A Landau-level droplet of five spin-polarized fermions at L = 36 with V₁ and V₃ repulsion: bounds from smaller clusters

Five spin-polarized fermions in the plane are restricted to one Landau level, with orbitals of angular momentum 0, 1, 2, … and total angular momentum L = 36, which leaves 427 states. A pair of relative angular momentum m (odd) has the energy V_m = 1 at m = 1, 0.5 at m = 3 and 0 beyond. Bound the least interaction energy E.

Bounds are rounded outwards (lower ones down, upper ones up). Gaps come from the printed numbers.

The energy is Σ V_m n_m, where n_m ≥ 0 is the mean number of pairs with that m, so conditions on the n_m bound it from below. The m of the 10 pairs sum to 5/2 times the part of L that isn't in the centre of mass, so Σ m n_m ≤ 5·36/2 = 90, a mean m ≤ 9. That allows n₅ = 10, so it gives only E ≥ 0.

The guiding-centre structure factor at wave number √x is a mean square. Averaged over directions, that says S(x) = 2.5 exp(x/2) + Σ n_m L_m(x) ≥ 0, with Laguerre's L_m. With the first term rounded up, that optimum has S(0.7) ≈ 3.55 + 10·(−0.573) ≈ −2.2. Imposing it at 19 points up to x = 5 moves the optimum to n₅ ≈ 6.65, n₇ ≈ 1.30 and n₁₉ ≈ 2.06, and gains nothing.

Clusters give another bound. Let e_k(M) be the least energy of k particles with angular momentum M. Any k of the five have the same energy per pair as the whole, and a mean internal M ≤ 36(k − 1)/4, so the lower convex hull of e_k over all M ≤ 36 bounds that energy. Only M near the mean are listed, but the hull also takes in the others, bounded by diagonalization or by the hull for k − 1.
k = 3, mean M ≤ 18: the bound on e₃(15) is already 0, so there is no gain.
k = 4, mean M ≤ 27: for M = 22 to 32, e₄ ≥ 0.3893, 0.3893, 0.3893, 0.3893, 0.1125, 0.1125, 0.1092, 0.1092, 0, 0, 0. The hull rests on M = 26 and 30, so E ≥ (10/6)·[(3/4)·0.1125 + (1/4)·0] ≥ 0.14.

From above, the best single configuration, in the orbitals 0, 7, 8, 10, 11, has n₁, n₃, …, n₁₅ ≈ 0.83, 2.06, 2.30, 1.13, 0.49, 0.40, 0.48, 0.79 and, from all its unrounded n_m, E ≤ 1.86. Diagonalization gives 0.15, 1.22, 3.14, 1.28, 0.81, 0.75, 0.69, 0.66 and E ≤ 0.77, with one unit of L in the centre of mass.
bound | largest matrix | E ≥ | gap/0.77 | time
pairs | 1 | 0.00 | 100% | –
pairs and S(x) | 1 | 0.00 | 100% | 10 ms
k = 3 | 44 | 0.00 | 100% | 20 ms
k = 4 | 206 | 0.14 | 82% | 50 ms

For L = 33 to 38, the best of these methods, rerun at each L, put E in [0.33, 1.13], [0.24, 0.98], [0.17, 0.77], [0.14, 0.77], [0.10, 0.63], [0.07, 0.63].